Thermal correlation of the spin-½ anisotropic XY antiferromagnet in a field on the chain of linked squares at T = 8

The infinite chain of linked squares has sites A, B, C and D in each cell (x). The bonds are A–B, A–C, A–D(−1), B–D, C–D and their translates, where a bare letter means cell 0. Each site has Pauli matrices X, Y, Z, and H is the sum of 2 XᵢXⱼ + YᵢYⱼ over bonds and −2 Zᵢ over sites. Bound ⟨X₁X₂⟩, where spin 1 is on A and spin 2 is on B, in any equilibrium state at temperature T = 8 that has all of H's symmetries.

Bounds are rounded outwards (lower ones down, upper ones up), unless marked "about". Gaps come from the printed numbers.

In equilibrium no local operator a can lower the free energy, which gives the energy–entropy balance ⟨a†[H,a]⟩/T ≥ ⟨a†a⟩ ln(⟨a†a⟩/⟨aa†⟩). The right side is convex, and so at least its tangent (1 + t)⟨a†a⟩ − c⟨aa†⟩ whenever c ≥ eᵗ.

Number the nearby sites 3 = C, 4 = D(−1), 5 = D. Then [H, X₁] = −2iZ₁Y₂ − 2iZ₁Y₃ − 2iZ₁Y₄ − 4iY₁ and [H, Z₁] = −4iY₁X₂ + 2iX₁Y₂ − 4iY₁X₃ + 2iX₁Y₃ − 4iY₁X₄ + 2iX₁Y₄, and so on. Symmetry, with complex conjugation, reduces the averages needed below to m₁ = ⟨X₁X₂⟩, m₂ = ⟨Z₂⟩, m₃ = ⟨Y₁Y₂⟩, m₄ = ⟨Z₁⟩, m₅ = ⟨X₁X₅⟩ and m₆ = ⟨Y₁Y₄⟩. Each inequality is scaled to whole numbers.

For a lower bound:
a = −iY₂ + X₁Z₂ has ⟨a†a⟩ = 2 − 2m₁, ⟨aa†⟩ = 2 + 2m₁ and ⟨a†[H,a]⟩ = 8 − 16m₁ + 4m₂ − 4m₃ + 4m₄ + 8m₅ − 2m₆, and with t = 3/2, c = 9/2 gives 20 + 48m₁ + 2m₂ − 2m₃ + 2m₄ + 4m₅ − m₆ ≥ 0.
As no m exceeds 1 in size, m₁ ≥ −31/48, about −0.646.

For an upper bound:
a = −iY₂ has ⟨a†a⟩ = 1, ⟨aa†⟩ = 1 and ⟨a†[H,a]⟩ = −8m₁ + 4m₂, and with t = 0, c = 1 gives −2m₁ + m₂ ≥ 0.
a = X₂ − iY₂ has ⟨a†a⟩ = 2 + 2m₂, ⟨aa†⟩ = 2 − 2m₂ and ⟨a†[H,a]⟩ = 8 − 8m₁ + 8m₂ − 4m₃, and with t = 1/2, c = 5/3 gives 8 − 6m₁ − 32m₂ − 3m₃ ≥ 0.
Added with weights 32, 1, these make 8 − 70m₁ − 3m₃ ≥ 0. As no m exceeds 1 in size, m₁ ≤ 11/70, about 0.157.

Imposing this for every a on k connected sites, at 12 equally spaced t up to ±1.1, with stationarity and positive density matrices on k + 1 sites, is a semidefinite program. Gaps are relative to the size of a 14-site cluster's uncertified −0.24.
k | shapes of k sites | unknown averages | m₁ ≥ | m₁ ≤ | gap | time
1 | 2 | 8 | −1.000 | 0.127 | 470% | 0.3 s
2 | 2 | 34 | −0.484 | −0.050 | 181% | 0.3 s
3 | 3 | 154 | −0.335 | −0.161 | 73% | 5 s

At k = 3, the range is [−0.886, 0.886] without the balance inequalities, [−0.834, −0.158] with only the negative t, [−0.335, −0.132] with only the positive t, and [−0.341, −0.160] with four t up to ±0.9. Leaving out stationarity gives [−0.340, −0.148]. At other temperatures, with the t spaced to suit, it is [−0.067, −0.057] at T = 32, [−0.145, −0.104] at T = 16, [−0.653, −0.199] at T = 4 and [−0.847, −0.201] at T = 2.